A wire network of eight cells at flux 1/4 per square

1 2 3 4 5
1 1 1 4 5
1 1 6 7 8

Equal digits mark the unit squares of one cell, and thin wires follow the cells' outlines. With f = 1/4 flux quanta per square, bound the lowest eigenvalue λ of (−i d/ds − a)², where a is the vector potential along a wire and junctions are Kirchhoff. In a superconductor, λ sets the Little–Parks shift of Tc.

Bounds are rounded outwards (lower ones down, upper ones up). Percentages come from the printed bounds.

From the picture's lower left corner, the junctions are at A(1, 3), B(2, 3), C(3, 3), D(4, 3), E(2, 2), F(3, 2), G(3, 1), H(4, 1), I(5, 1), J(2, 0), K(3, 0), L(4, 0). A ring of length P whose flux is δ from an integer costs at least (2πδ/P)². Share out each wire's kinetic energy among rings:

cells enclosed | wires | P | flux | level | share | share×level ≥
1 | AE AJ EF FG GJ | 12 | 3/2 | π²/144 | 2/3 | 0.0456
2 | AB AE BE | 4 | 1/4 | π²/64 | 1/3 | 0.0514
3 | BC BE CF EF | 4 | 1/4 | π²/64 | 1/3 | 0.0514
4 | CD CF DH FG GH | 6 | 1/2 | π²/36 | 1/6 | 0.0456
5 | DH DI HI | 6 | 1/2 | π²/36 | 1/6 | 0.0456
6, 7 | GH GJ HL JK KL | 6 | 1/2 | π²/36 | 1/6 | 0.0456
7, 8 | GH GK HI IL KL | 6 | 1/2 | π²/36 | 1/6 | 0.0456
4, 5, 7, 8 | CD CF DI FG GK IL KL | 10 | 3/2 | π²/100 | 1/6 | 0.0164
1, 2, 3, 4, 5, 6, 7 | AB AJ BC CD DI HI HL JK KL | 16 | 7/2 | π²/256 | 1/3 | 0.0128

No wire's shares may exceed 1 in all, and each wire collects share×level from every ring through it. The phase θ is for later.

wire | cells beside it | ℓ | θ = 2πf∫x dy | share used | cost per probability
AB | 2 | 1 | 0 | 2/3 | 0.0514 + 0.0128 = 0.0642
AE | 1, 2 | 2 | −π/2 | 1 | 0.0456 + 0.0514 = 0.0970
AJ | 1 | 6 | 0 | 1 | 0.0456 + 0.0128 = 0.0584
BC | 3 | 1 | 0 | 2/3 | 0.0514 + 0.0128 = 0.0642
BE | 2, 3 | 1 | −π | 2/3 | 0.0514 + 0.0514 = 0.1028
CD | 4 | 1 | 0 | 2/3 | 0.0456 + 0.0164 + 0.0128 = 0.0748
CF | 3, 4 | 1 | −3π/2 | 2/3 | 0.0514 + 0.0456 + 0.0164 = 0.1134
DH | 4, 5 | 2 | −4π | 1/3 | 0.0456 + 0.0456 = 0.0912
DI | 5 | 3 | −5π | 2/3 | 0.0456 + 0.0164 + 0.0128 = 0.0748
EF | 1, 3 | 1 | 0 | 1 | 0.0456 + 0.0514 = 0.0970
FG | 1, 4 | 1 | −3π/2 | 1 | 0.0456 + 0.0456 + 0.0164 = 0.1076
GH | 4, 7 | 1 | 0 | 1/2 | 0.0456 + 0.0456 + 0.0456 = 0.1368
GJ | 1, 6 | 2 | −π | 5/6 | 0.0456 + 0.0456 = 0.0912
GK | 6, 7 | 1 | −3π/2 | 1/3 | 0.0456 + 0.0164 = 0.0620
HI | 5, 8 | 1 | 0 | 2/3 | 0.0456 + 0.0456 + 0.0128 = 0.1040
HL | 7, 8 | 1 | −2π | 1/2 | 0.0456 + 0.0128 = 0.0584
IL | 8 | 2 | −5π/2 | 1/3 | 0.0456 + 0.0164 = 0.0620
JK | 6 | 1 | 0 | 1/2 | 0.0456 + 0.0128 = 0.0584
KL | 7 | 1 | 0 | 5/6 | 0.0456 + 0.0456 + 0.0164 + 0.0128 = 0.1204

The cheapest wire bounds the whole, so λ ≥ 0.0584, set by AJ, HL and JK. From above, London's trial state has constant modulus. If its phase winds (2, 0, 0, 1, 0, 0, 0, 0) times around the cells, its loop currents 2πj obey Kirchhoff's equations, with lengths as resistances and winding − flux as the source:

12j₁ − 2j₂ − j₃ − j₄ − 2j₆ = 2 − 3/2
−2j₁ + 4j₂ − j₃ = −1/4
−j₁ − j₂ + 4j₃ − j₄ = −1/4
−j₁ − j₃ + 6j₄ − 2j₅ − j₇ = 1 − 1/2
−2j₄ + 6j₅ − j₈ = −1/2
−2j₁ + 4j₆ − j₇ = −1/4
−j₄ − j₆ + 4j₇ − j₈ = −1/4
−j₅ − j₇ + 4j₈ = −1/4

Thus j ≈ (0.0113, −0.0749, −0.0723, 0.0243, −0.0940, −0.0832, −0.1053, −0.1123), and Σj×(right side) ≈ 0.1768. Times 4π², over the total length 30, this gives λ ≤ 0.2327. The windings (2, 0, 0, 1, 1, 0, 0, 0) give the next-lowest value, 0.2539.

Solving on each wire gives an exact count. The levels below k² number Σ⌊kℓ/π⌋ plus the negative pivots of the Hermitian matrix with diagonal Σ cot kℓ and off-diagonals −Σexp(iθ)/sin kℓ.

Here every kℓ is below π, so only the pivots count.

k | pivots, A to L | count
0.3526 | 3.29, 5.60, 6.66, 3.20, 3.49, 4.41, 7.43, 7.60, 3.24, 1.77, 1.18, 0.048 | 0
0.3527 | 3.28, 5.60, 6.65, 3.19, 3.48, 4.41, 7.42, 7.60, 3.24, 1.77, 1.17, −0.0089 | 1

The count gives 0.124326 ≤ λ ≤ 0.124398. The rings reach 47% of that upper bound, and London's exceeds it by 87%.

The three methods at this and other fields:

flux f | rings' bound, best shares | λ | London's bound | windings
1/16 | 0.0273 | 0.0528 to 0.0529 | 0.0578 | (1, 0, 0, 0, 0, 0, 0, 0)
1/8 | 0.0354 | 0.0734 to 0.0735 | 0.117 | (1, 0, 0, 0, 0, 0, 0, 0)
3/16 | 0.0579 | 0.116 to 0.117 | 0.176 | (1, 0, 0, 1, 0, 0, 0, 0)
1/4 | 0.0621 | 0.124326 to 0.124398 | 0.233 | (2, 0, 0, 1, 0, 0, 0, 0)
3/8 | 0.0474 | 0.144 to 0.145 | 0.340 | (3, 0, 0, 1, 1, 0, 0, 0)
1/2 | 0.0628 | 0.143 to 0.144 | 0.327 | (3, 0, 1, 1, 1, 1, 0, 1)